Sharing out the kinetic energy in H₇⁶⁺ as a piece of the triangular lattice

Nuclei 1–7, each of charge 1, are fixed in the xy plane at (0,1), (1,0), (1,2), (2,1), (3,0), (3,2) and (4,1), with x in units of 1.25 and y in units of 1.25√3. An electron in ℝ³, at distances r₁, …, r₇ from them, has H = −½Δ − 1/r₁ − … − 1/r₇ in atomic units. How well do fragments of fewer than 7 nuclei bound its ground energy E from below?

Bounds are rounded outwards (lower ones down, upper ones up). Gaps, and the percentages of them closed, come from the printed bounds.

The point group D₆h makes the sites within {1,2,3,5,6,7} equivalent. The distances are
site | to 1 | to 2 | to 3 | to 4 | to 5 | to 6 | to 7
1 | 0 | 2.5 | 2.5 | 2.5 | 4.33 | 4.33 | 5
4 | 2.5 | 2.5 | 2.5 | 0 | 2.5 | 2.5 | 2.5

If H is an average of Hamiltonians with charges on fewer sites, E is at least the average of their ground energies, since H's ground state is a trial state for each of these fragments. If each fragment's weight is shared among its images under D₆h, it's enough to match the total charges 6 on {1,2,3,5,6,7} and 1 on {4}. Single atoms do best with charge 7 each and the weights 6/7 and 1/7, which gives E ≥ −24.5. For more sites, a search with linear programs picks weights, and charges in steps of 0.5. Pairs are certified in spheroidal coordinates, larger fragments by Birman–Schwinger.

With nearest-neighbour pairs:
−½Δ − 3.5/r₁ − 3.5/r₂ (sites 2.5 apart) ≥ −7.55, weight 5/7
−½Δ − 3.5/r₁ − 3.5/r₄ (sites 2.5 apart) ≥ −7.55, weight 2/7
The charges add up: (5/7)(7) + (2/7)(3.5) = 6 on {1,2,3,5,6,7}; (2/7)(3.5) = 1 on {4}. So E ≥ −(5/7)(7.55) − (2/7)(7.55) ≥ −7.55.

With all pairs:
−½Δ − 3.5/r₁ − 3.5/r₄ (sites 2.5 apart) ≥ −7.55, weight 2/7
−½Δ − 3.5/r₁ − 3.5/r₇ (sites 5 apart) ≥ −6.83, weight 5/7
The charges add up: (2/7)(3.5) + (5/7)(7) = 6 on {1,2,3,5,6,7}; (2/7)(3.5) = 1 on {4}. So E ≥ −(2/7)(7.55) − (5/7)(6.83) ≥ −7.04.

With triples:
−½Δ − 2.5/r₁ − 2.5/r₄ − 2.5/r₇ (sites 2.5, 5, 2.5 apart) ≥ −5.16, weight 2/5
−½Δ − 2/r₁ − 2/r₅ − 2/r₆ (sites 4.33, 4.33, 4.33 apart) ≥ −2.97, weight 1/3
−½Δ − 2.5/r₁ − 2.5/r₅ − 2.5/r₆ ≥ −4.34, weight 4/15
The charges add up: (2/5)(5) + (1/3)(6) + (4/15)(7.5) = 6 on {1,2,3,5,6,7}; (2/5)(2.5) = 1 on {4}. So E ≥ −(2/5)(5.16) − (1/3)(2.97) − (4/15)(4.34) ≥ −4.22.

With quadruples:
−½Δ − 1.5/r₁ − 1.5/r₂ − 1.5/r₆ − 1.5/r₇ (sites 2.5, 4.33, 5, 5, 4.33, 2.5 apart) ≥ −2.53, weight 1/3
−½Δ − 2/r₁ − 1.5/r₄ − 2/r₅ − 2/r₆ (sites 2.5, 4.33, 4.33, 2.5, 2.5, 4.33 apart) ≥ −3.70, weight 2/3
The charges add up: (1/3)(6) + (2/3)(6) = 6 on {1,2,3,5,6,7}; (2/3)(1.5) = 1 on {4}. So E ≥ −(1/3)(2.53) − (2/3)(3.70) ≥ −3.31.

All 7 nuclei together, with 20 Sturmian shells each, give −2.9264 ≤ E ≤ −2.9247 in 3.3 s. Gaps are measured from −2.9247.
fragments | site sets tried | lower | gap/(−E) | previous gap closed | added time
atoms | 2 | −24.5 | 738% | – | –
nearest-neighbour pairs | 2 | −7.55 | 158% | 79% | 0.1 s
all pairs | 4 | −7.04 | 141% | 11% | 0.2 s
triples | 6 | −4.22 | 44% | 69% | 5.3 s
quadruples | 6 | −3.31 | 13% | 70% | 15 s

By weight, the chosen pairs are 4.29 apart, against 3.38 over all 21 pairs. Searching again without one pair and its equivalents takes −7.04 to −8.61 for {1,4} and −7.12 for {1,7}. The pair bound lets each fragment choose its own state, with these uncertified moments:
state | ⟨−½Δ⟩ | ⟨1/r⟩ at 1,2,3,5,6,7 | ⟨1/r⟩ at 4
{1,4}, charges 3.5, 3.5 | 6.03 | 1.94 | 1.94
{1,7}, charges 3.5, 3.5 | 6.12 | 1.85 | –
all 7 | 0.57 | 0.417 | 0.991
On average they pay 6.09 of kinetic energy for 13.1 of attraction, where the real state pays 0.57 for 3.5.

The nuclei repel by at least 6.785, so the −7.04 from all pairs, unlike the atoms' bound, puts this geometry above −0.5, the energy of hydrogen and 6 distant bare nuclei.